Temple and Schur bounds for Mn₂Fe₂ as a square

Sites 1, 3 are Mn³⁺ (s = 2); sites 2, 4 are Fe³⁺ (s = 5/2). H = Σ J Sᵢ·Sⱼ over 4 bonds (model values, cm⁻¹):
J = 22 on 3–4
J = 20 on 1–2, 1–4
J = 18 on 2–3
Bound E(S), the lowest energy of total spin S, and find the ground state's spin.

Bounds are rounded outwards (lower ones down, upper ones up), and the squared elements w and the terms of Schur's sum are rounded up. Errors and differences come from the printed numbers.

With S(…) summing spins, H is H₀ = 20 S(1,3)·S(2,4) plus V = −2 S₂·S₃ + 2 S₃·S₄. If S(1,3) and S(2,4) have spins a and b, H₀ has Kambe's levels ε = −10 a(a+1) − 10 b(b+1) + 10 S(S+1). Piece by piece,
  −2 S₂·S₃ ≥ −2×(5/2)×2 = −10
  2 S₃·S₄ ≥ −2×2×(5/2 + 1) = −14
So V ≥ −10 − 14 = −24.

By Weyl, a sector's nth level is at least its nth ε − 24; ρ is this bound for n = 2. Its first Kambe state has ⟨H⟩ = η ≥ E, where each bond of V adds J × projection factors × the dot product of the groups it joins. V's squared elements w to other states follow from 6j symbols, and only nonzero ones are listed. Temple gives E ≥ η − Σw/(ρ − η) if η < ρ. The Schur complement gives E ≥ L if L < ρ and Σ w/(ε − 24 − L) ≤ η − L.

S = 1, 13 multiplets: (a, b) = (4, 5) at ε = −480, (4, 4) at −380, (3, 4) at −300, (4, 3) at −300, …
  η = −480 − 2×(1/2)×(1/2)×(−24) + 2×(1/2)×(1/2)×(−24) = −480, and ρ = −404.
  To (4, 4) at −380: w = (−2 − 2)²×11/36 < 4.889
  To (3, 4) at −300: w = (−2 − 2)²×55/36 < 24.45
  Temple: E ≥ −480 − 29.339/76 ≥ −480.387.
  Schur: L = −480.221 works, as 4.889/76.221 + 24.45/156.221 ≤ 0.0642 + 0.1566 = 0.2208 ≤ 0.221.

S = 2, 18 multiplets: (a, b) = (4, 5) at ε = −440, (3, 5) at −360, (4, 4) at −340, (3, 4) at −260, …
  η = −440 − 2×(1/2)×(1/2)×(−22) + 2×(1/2)×(1/2)×(−22) = −440, and ρ = −384.
  To (4, 4) at −340: w = (−2 − 2)²×7/8 = 14
  To (3, 4) at −260: w = (−2 − 2)²×11/8 = 22
  Temple: E ≥ −440 − 36/56 ≥ −440.643.
  Schur: L = −440.325 works, as 14/76.325 + 22/156.325 ≤ 0.1835 + 0.1408 = 0.3243 ≤ 0.325.

Diagonalization certifies −480.184868 ≤ E(1) ≤ −480.184867. Errors from that upper end, relative to η − E ≈ −480 + 480.184867 = 0.184867, with Schur and Ritz keeping the lowest Kambe states exactly:
  Weyl: ≥ −504 (12882%)
  Temple: ≥ −480.387 (109%)
  1 state: ≥ −480.221 (20%), ≤ −480 (100%)
  2 states: ≥ −480.206 (11%), ≤ −480.048 (74%)
  4 states: ≥ −480.184902 (0.019%), ≤ −480.18448 (0.21%)
  5 states: ≥ −480.184883 (<0.01%), ≤ −480.18468 (0.10%)

For other spins Weyl gives E(0) ≥ −424 from (4, 4), E(3) ≥ −404 from (4, 5), E(4) ≥ −324 from (4, 5), and no less for the rest. So S = 1 is lowest, by between −440.325 + 480.184867 = 39.859867 and −440 + 480.184868 = 40.184868 cm⁻¹.